Two coupled potential curves

(a) A particle on the line with two internal states has H = −d²/dx² + [[V₁, C], [C, V₂]] (ħ²/2m = 1), with V₁ = x², V₂ = x² − 6x + 1 and C = 5. Enclose its lowest energy E₀.
(b) As in (a), with V₂ = x² − 6x + 2.
(c) As in (a), with V₂ = x² − 6x + 4.

Bounds are rounded outwards (lower ones down, upper ones up). Gaps and percentages come from the rounded numbers as printed.

(a) Each channel obeys −d²/dx² ≥ W′ − W² with a W of its own. So with Uᵢ = Vᵢ + Wᵢ′ − Wᵢ², H ≥ E if U₁ > E and (U₁ − E)(U₂ − E) ≥ C² everywhere.

The uncoupled oscillators' W₁ = x and W₂ = x − 3 give the constants 1 and −7, so E₀ ≥ −3 − √(4² + 25) = −3 − √41 > −9.404.

Take W₁ = W₂ = 7x/10 − 2, and E = −35/4. Then
  U₁ − E = 51x²/100 + 14x/5 + 109/20 = (51/100)(x + 140/51)² + 1639/1020
  U₂ − E = 51x²/100 − 16x/5 + 129/20
  (U₁ − E)(U₂ − E) − C² = 2601x⁴/10000 − 51x³/250 − 2891x²/1000 + 31x/50 + 4061/400 = (2601/10000)(x² − 20x/51 − 35/6)² + (207/2000)(x − 190/69)² + 19029/36800
so E₀ ≥ −35/4 = −8.75.

Upper bound. Put exp(−a(x − bᵢ)²/2) in channel i, with overlap exp(−a(b₁ − b₂)²/4). For a = 1, b₁ = 7/3 and b₂ = 8/3, the channels' energies are 1/2 + 1/2 + 49/9 = 58/9 and 1/2 + 1/2 − 71/9 = −62/9, and their coupling is 5e^(−1/36). So E₀ ≤ −2/9 − √((20/3)² + 25e^(−1/18)) < −8.474.

So −8.750 ≤ E₀ ≤ −8.474, a gap of 30% of the height above the lower adiabatic curve's minimum (0.925). Numerically (uncertified) E₀ ≈ −8.4853. On the same scale the lower bounds −9.404 and −8.750 miss it by 99% and 29%, and the upper by 1.2%.

(b) The uncoupled oscillators' W₁ = x and W₂ = x − 3 give the constants 1 and −6, so E₀ ≥ −5/2 − √((7/2)² + 25) = −5/2 − √149/2 > −8.6033.

Take W₁ = W₂ = 2x/3 − 23/12, and E = −63/8. Then
  U₁ − E = 5x²/9 + 23x/9 + 701/144 = (5/9)(x + 23/10)² + 463/240
  U₂ − E = 5x²/9 − 31x/9 + 989/144
  (U₁ − E)(U₂ − E) − C² = 25x⁴/81 − 40x³/81 − 493x²/216 + 127x/162 + 174889/20736 = (25/81)(x² − 4x/5 − 22/5)² + (17/72)(x − 50/17)² + 5435/13056
so E₀ ≥ −63/8 = −7.875.

Take W₁ = 3x/5 − 6/5 and W₂ = 19x/20 − 13/5, and E = −761/100. Then
  U₁ − E = 16x²/25 + 36x/25 + 677/100 = (16/25)(x + 9/8)² + 149/25
  U₂ − E = 39x²/400 − 53x/50 + 19/5
  (U₁ − E)(U₂ − E) − C² = 39x⁴/625 − 269x³/500 + 62627x²/40000 − 8521x/5000 + 363/500 = (39/625)(x² − 1345x/312 + 3)² + (12341/390000)(x − 429/301)² + 60273/602000
so E₀ ≥ −761/100 = −7.61.

For a = 7/8, b₁ = 19/8 and b₂ = 11/4, the channels' energies are 7/16 + 4/7 + 361/64 = 2979/448 and 7/16 + 4/7 − 111/16 = −83/14, and their coupling is 5e^(−63/2048). So E₀ ≤ 323/896 − √((805/128)² + 25e^(−63/1024)) < −7.5805.

So −7.6100 ≤ E₀ ≤ −7.5805, a gap of 3.2% of the height above the lower adiabatic curve's minimum (0.911). Numerically (uncertified) E₀ ≈ −7.58385. On the same scale the lower bounds −8.6033, −7.8750 and −7.6100 miss it by 112%, 32% and 2.9%, and the upper by 0.37%.

(c) The uncoupled oscillators' W₁ = x and W₂ = x − 3 give the constants 1 and −4, so E₀ ≥ −3/2 − √((5/2)² + 25) = −3/2 − 5√5/2 > −7.091.

Take W₁ = W₂ = 2x/3 − 5/3, and E = −49/8. Then
  U₁ − E = 5x²/9 + 20x/9 + 289/72 = (5/9)(x + 2)² + 43/24
  U₂ − E = 5x²/9 − 34x/9 + 577/72
  (U₁ − E)(U₂ − E) − C² = 25x⁴/81 − 70x³/81 − 185x²/108 + 857x/324 + 37153/5184 = (25/81)(x² − 7x/5 − 79/20)² + (13/108)(x − 83/26)² + 2807/2496
so E₀ ≥ −49/8 = −6.125.

Take W₁ = x/2 − 1 and W₂ = 11x/12 − 29/12, and E = −88/15. Then
  U₁ − E = 3x²/4 + x + 161/30 = (3/4)(x + 2/3)² + 151/30
  U₂ − E = 23x²/144 − 113x/72 + 3559/720
  (U₁ − E)(U₂ − E) − C² = 23x⁴/192 − 293x³/288 + 25877x²/8640 − 1879x/540 + 32999/21600 = (x − 1)²[(23/192)(x − 224/69)² + 19627/397440] + (1/128)(x − 5)² + 37/1800
so E₀ ≥ −88/15 > −5.867.

For a = 7/8, b₁ = 9/4 and b₂ = 21/8, the channels' energies are 7/16 + 4/7 + 81/16 = 85/14 and 7/16 + 4/7 − 311/64 = −1725/448, and their coupling is 5e^(−63/2048). So E₀ ≤ 995/896 − √((635/128)² + 25e^(−63/1024)) < −5.826.

So −5.867 ≤ E₀ ≤ −5.826, a gap of 4.7% of the height above the lower adiabatic curve's minimum (0.868). Numerically (uncertified) E₀ ≈ −5.8317. On the same scale the lower bounds −7.091, −6.125 and −5.867 miss it by 145%, 34% and 4.1%, and the upper by 0.66%.